Blume–Capel model on the breathing pyrochlore lattice, with J₁, J₂, J₃, J₄, h and D

The infinite breathing pyrochlore lattice has sites (0,0,0), (2,2,0), (2,0,2), (0,2,2), repeated with periods (5,5,0), (5,0,5) and (0,5,5), with metric R² = x² + y² + z². Each site has a spin S = 0 or ±1, and H = Σ J SᵢSⱼ + Σ D Sᵢ² − Σ h Sᵢ, counting each pair once, with couplings labelled by symmetry class.

class | R² | example | pairs per site
1 | 8 | (0,0,0) to (2,2,0) | 3/2
2 | 18 | (−3,−3,0) to (0,0,0) | 3/2
3 | 38 | (0,0,0) to (5,−3,2) | 6
4 | 50 | (0,0,0) to (−5,5,0) | 3

Bound the ground-state energy per site, E₀, for (J₁, J₂, J₃, J₄, h, D) = (12, −3, 7, 3, 132, 11), (5, −2, 1, 1, 14, −1), (4, 1, −1, 2, 19, 3) and (5, −1, −2, 2, 5, 9).

With spatial averages M = ⟨S⟩, Q = ⟨S²⟩ and C = ⟨SᵢSⱼ⟩, the energy per site is E = (3/2)J₁C₁ + (3/2)J₂C₂ + 6J₃C₃ + 3J₄C₄ − hM + DQ. An inequality that holds in every state of a small cluster can be averaged over all the cluster's symmetry images. That makes it a linear constraint on these moments in any configuration, periodic or not. Below, a, b, c, … are the values on a cluster's sites, in order, and brackets give the classes of their pairs. Each step adds a constraint that the last optimum violates, and minimizes E again. The steps were picked from a wider search, with the final certificate known.

For (12, −3, 7, 3, 132, 11), E = −132M + 11Q + 18C₁ − (9/2)C₂ + 42C₃ + 9C₄. Term by term, E ≥ −411/2 at the moments (M, Q, C₁, C₂, C₃, C₄) = (1, 0, −1, 1, −1, −1).
On the site a (0,0,0), the integer N = a has ⟨N⟩ = M and ⟨N²⟩ = Q, so N(N−1) ≥ 0 gives L₁ = −M + Q ≥ 0. It was −1 at the last optimum; now linear programming gives E ≥ −389/2 at (1, 1, −1, 1, −1, −1).
On (0,0,0), (5,−3,2) [in class 3], −a − b + ab ≥ −1 in all 3² states, so L₂ = 1 − 2M + C₃ ≥ 0. It was −2; now E ≥ −221/2 at (1, 1, −1, 1, 1, −1).
On (0,0,0), (−5,5,0) [in class 4], −a − b + ab ≥ −1 in all 3² states, so L₃ = 1 − 2M + C₄ ≥ 0. It was −2; now E ≥ −185/2 at (1, 1, −1, 1, 1, 1).
On the regular tetrahedron a (0,0,0), b (2,2,0), c (2,0,2), d (0,2,2) [all pairs in class 1], N = a+b+c+d has ⟨N⟩ = 4M and ⟨N²⟩ = 4Q + 12C₁, so (N−2)(N−3) ≥ 0 gives L₄ = 3 − 10M + 2Q + 6C₁ ≥ 0. It was −11; now E ≥ −129/2 at (0, 0, −1/2, 1, −1, −1).
On (−3,−3,0), (0,0,0) [in class 2], (b−a)(b−a−1) ≥ 0 gives L₅ = Q − C₂ ≥ 0. It was −1; now E ≥ −60 at (0, 0, −1/2, 0, −1, −1).
On (−3,−3,0), (0,0,0), (2,0,2) [bc in class 1; ab in 2; ac in 3], (3a−3b+c)(3a−3b+c−1) ≥ 0 gives L₆ = −M + 19Q − 6C₁ − 18C₂ + 6C₃ ≥ 0. It was −3; now E ≥ −477/8 at (3/4, 3/4, 1/2, 3/4, 1/2, 1/2).
The certificate is E + 477/8 = (1/8)L₁ + (165/4)L₂ + 9L₃ + (25/8)L₄ + (9/4)L₅ + (1/8)L₆, in which no term is negative. From above, a search of periodic cells suggests S = 0 at (0,−3,−3), (−3,0,−3), (−3,−3,0), (0,0,0); otherwise S = +1, with periods (10,0,0), (0,10,0), (0,0,10) (16-site cell). Per cell SᵢSⱼ sums to 12 over 24, 18 over 24, 48 over 96 and 24 over 48 pairs, which matches the optimum, so E₀ = −477/8.
Relative to the ordering energy (a uniformly random configuration’s energy minus this one’s), 22/3 + 477/8 = 1607/24, the gap went 218%, 201%, 76%, 49%, 7.3%, 0.56%, 0, and dropping one constraint reopens it to 0.062% (L₁), 121% (L₂), 27% (L₃), 49% (L₄), 0.15% (L₅) or 0.56% (L₆). As M = 3/4 − (3/4)L₁ − (3/2)L₂ + (1/4)L₄ − (9/2)L₅ + (1/4)L₆, any configuration within ε of E₀ has 3/4 − 6ε ≤ M ≤ 3/4 + 2ε.

For (5, −2, 1, 1, 14, −1), E = −14M − Q + (15/2)C₁ − 3C₂ + 6C₃ + 3C₄. With L₁ to L₆, E ≥ −77/4 at (0, 1, −5/6, 1, −1, −1).
On the tetrahedron a (0,0,0), b (−5,5,0), c (0,2,2), d (−5,0,5) [ac in 1; bc, cd in 3; ab, ad, bd in 4], N = a+b+c+d has ⟨N⟩ = 4M and ⟨N²⟩ = 4Q + 2C₁ + 4C₃ + 6C₄, so (N−1)(N−2) ≥ 0 gives L₇ = 1 − 6M + 2Q + C₁ + 2C₃ + 3C₄ ≥ 0. It was −17/6; now E ≥ −167/10 at (−1/10, 1, −1, 1, −1, −1/5).
On (−3,0,−3), (0,0,0), (−5,5,0) [ab in 2; ac in 3; bc in 4], −ab + ac − bc ≥ −1 in all 3³ states, so L₈ = 1 − C₂ + C₃ − C₄ ≥ 0. It was −4/5; now E ≥ −739/50 at (−1/10, 1, −1, 1, −13/25, −13/25).
On the regular tetrahedron a (0,0,0), b (2,2,0), c (2,0,2), d (0,2,2), add these lines, whose means follow the arrows:
  −(a + b + c + d) → −4M
  ab + ac + ad + bc + bd + cd → 6C₁
Over 3⁴ states the least sum is −2, so L₉ = 1 − 2M + 3C₁ ≥ 0. It was −9/5; now E ≥ −1865/162 at (−11/27, 1, −49/81, 230/243, −1, −230/243).
On the sites of L₆, −ab + ac − bc ≥ −1 in all 3³ states, so L₁₀ = 1 − C₁ − C₂ + C₃ ≥ 0. It was −83/243; now E ≥ −11 at (1/2, 1, 0, 1, 0, 0).
The certificate is E + 11 = (3/2)L₇ + (3/2)L₈ + (5/2)L₉ + (3/2)L₁₀ + 4(1 − Q). Take S = −1 at (0,−3,−3), (−3,0,−3), (−3,−3,0), (0,0,0); otherwise S = +1, with periods (10,0,0), (0,10,0), (0,0,10) (16-site cell). Per cell SᵢSⱼ sums to 0 over 24, 24 over 24, 0 over 96 and 0 over 48 pairs, which matches the optimum, so E₀ = −11.
Relative to the ordering energy, −2/3 + 11 = 31/3, the gap went 80%, 55%, 37%, 5.0%, 0, and dropping one constraint reopens it to 24% (L₇), 1.6% (L₈), 37% (L₉) or 5.0% (L₁₀). The simpler choice of S = −1 where y ≡ 0, 7 mod 10; otherwise S = +1 (8-site cell) has moments (0, 1, −1/3, 1, −1/3, −1/3), so the certificate's nonzero term is L₇ = 1, and it lies (3/2)·1 = 3/2 above the lower bound.

For (4, 1, −1, 2, 19, 3), E = −19M + 3Q + 6C₁ + (3/2)C₂ − 6C₃ + 6C₄. With L₁ to L₁₀, E ≥ −31/2 at (1/4, 1/4, −1/6, −1, 1, −1/2).
On (5,2,−3), (0,0,0), (5,−3,2) [ab, bc in 3; ac in 4], −ab + ac − bc ≥ −1 in all 3³ states, so L₁₁ = 1 − 2C₃ + C₄ ≥ 0. It was −3/2; now E ≥ −25/2 at (1, 1, 5/6, −1, 1, 1).
On (0,0,0), (2,2,0) [in class 1], −a − b + ab ≥ −1 in all 3² states, so L₁₂ = 1 − 2M + C₁ ≥ 0. It was −1/6; now E ≥ −12 at (3/4, 3/4, 1/2, −1, 3/4, 1/2).
On a (−3,0,−3), b (−5,2,−3), c (−3,−3,0), d (0,0,0), e (−5,−3,2), f (0,2,2) [ab, ce, df in 1; ac, ad, cd in 2; ae, af, bc, bd, cf, de in 3; be, bf, ef in 4], N = a−b+c+d−e−f has ⟨N⟩ = 0 and ⟨N²⟩ = 6Q − 6C₁ + 6C₂ − 12C₃ + 6C₄, so N(N−1) ≥ 0 gives L₁₃ = Q − C₁ + C₂ − 2C₃ + C₄ ≥ 0. It was −7/4; now E ≥ −19/2 at (1/2, 1, 0, 0, 1/2, 0).
The certificate is E + 19/2 = 3L₃ + (3/4)L₄ + (1/8)L₉ + (3/2)L₁₁ + (21/8)L₁₂ + (3/2)L₁₃. Take S = −1 at (5,2,−3), (0,0,0), (−3,5,2), (2,−3,5); otherwise S = +1, with periods (10,0,0), (0,10,0), (0,0,10) (16-site cell). Per cell SᵢSⱼ sums to 0 over 24, 0 over 24, 48 over 96 and 0 over 48 pairs, which matches the optimum, so E₀ = −19/2.
Relative to the ordering energy, 2 + 19/2 = 23/2, the gap went 52%, 26%, 22%, 0, and dropping one constraint reopens it to 9.0% (L₃), 6.5% (L₄), 13% (L₁₁), 2.2% (L₁₂) or 22% (L₁₃). Dropping just L₉ costs nothing. For general couplings the multipliers are 3J₃ + 3J₄ on L₃, (2D − 3J₂)/4 on L₄, (6J₁ + 9J₂ + 12J₃ + 12J₄ − 2h − 2D)/8 on L₉, (−3J₂ − 6J₃)/2 on L₁₁, (21J₂ + 6h − 6J₁ − 36J₃ − 36J₄ − 18D)/8 on L₁₂ and 3J₂/2 on L₁₃. Varying h alone, the proof holds for 31/2 ≤ h ≤ 39/2.

For (5, −1, −2, 2, 5, 9), E = −5M + 9Q + (15/2)C₁ − (3/2)C₂ − 12C₃ + 6C₄. With L₁ to L₁₃, E ≥ −17/2 at (−1, 0, −1, 0, 1, 1).
On the sites of L₂, (b−a)(b−a−1) ≥ 0 gives L₁₄ = Q − C₃ ≥ 0. It was −1, but (−1, 0, −1, 0, 0, −1) still reaches −17/2.
On the sites of L₄, N = a+b+c+d has ⟨N⟩ = 4M and ⟨N²⟩ = 4Q + 12C₁, so N(N−1) ≥ 0 gives L₁₅ = −M + Q + 3C₁ ≥ 0. It was −2; now E ≥ −507/112 at (3/8, 27/56, −1/28, 27/56, 27/56, −1/28).
On the sites of L₄, N = a+b+c+d has ⟨N⟩ = 4M and ⟨N²⟩ = 4Q + 12C₁, so (N−1)(N−2) ≥ 0 gives L₁₆ = 1 − 6M + 2Q + 6C₁ ≥ 0. It was −1/2; now E ≥ −241/56 at (1/4, 13/28, −1/14, 13/28, 13/28, −1/14).
On a (0,−3,−3), b (5,2,−3), c (0,0,0), d (2,2,0), e (5,−3,2) [cd in 1; ac, bd in 2; ad, bc, ce, de in 3; ab, ae, be in 4], N = a+b−c−d+2e has ⟨N⟩ = 2M and ⟨N²⟩ = 8Q + 2C₁ − 4C₂ − 12C₃ + 10C₄, so N(N−1) ≥ 0 gives L₁₇ = −M + 4Q + C₁ − 2C₂ − 6C₃ + 5C₄ ≥ 0. It was −71/28; now E ≥ −275/124 at (1/4, 22/31, −19/124, 17/124, 22/31, 13/31).
On a (0,−3,−3), b (0,0,0), c (2,2,0), d (5,−3,2), e (2,0,2) [bc, be, ce in 1; ab, de in 2; ac, ae, bd, cd in 3; ad in 4], N = b+2c+e−a−d has ⟨N⟩ = 2M and ⟨N²⟩ = 8Q + 10C₁ − 4C₂ − 12C₃ + 2C₄, so N(N−1) ≥ 0 gives L₁₈ = −M + 4Q + 5C₁ − 2C₂ − 6C₃ + C₄ ≥ 0. It was −71/31; now E ≥ −1/2 at (1/4, 1/4, 0, 0, 1/8, 0).
The certificate is E + 1/2 = (3/2)L₁₃ + (1/2)L₁₅ + (1/2)L₁₆ + (3/4)L₁₇ + (3/4)L₁₈. Take S = +1 at (5,2,−3), (0,0,0), (−3,5,2), (2,−3,5); otherwise S = 0, with periods (10,0,0), (0,10,0), (0,0,10) (16-site cell). Per cell SᵢSⱼ sums to 0 over 24, 0 over 24, 12 over 96 and 0 over 48 pairs, which matches the optimum, so E₀ = −1/2.
Relative to the ordering energy, 6 + 1/2 = 13/2, the gap went 123%, 123%, 62%, 59%, 26%, 0, and dropping one constraint reopens it to 30% (L₁₃), 12% (L₁₅), 3.8% (L₁₆), 21% (L₁₇) or 26% (L₁₈). For general couplings the multipliers are (24J₃ + 10D − 5J₁ − 3J₂ − 10J₄)/10 on L₁, (9J₂ − 12J₃)/10 on L₁₃, (5J₁ + 6J₂ + 27J₃ + 10J₄ − 5h + 5D)/10 on L₁₅, (h − 3J₃ − D)/4 on L₁₆, (9J₃ + 15J₄ − 3J₂)/20 on L₁₇ and (−3J₂ − 21J₃ − 15J₄)/20 on L₁₈. Varying J₂ alone, the proof holds for −11/6 ≤ J₂ ≤ −1.

The searches whose results were kept took 0.5 s.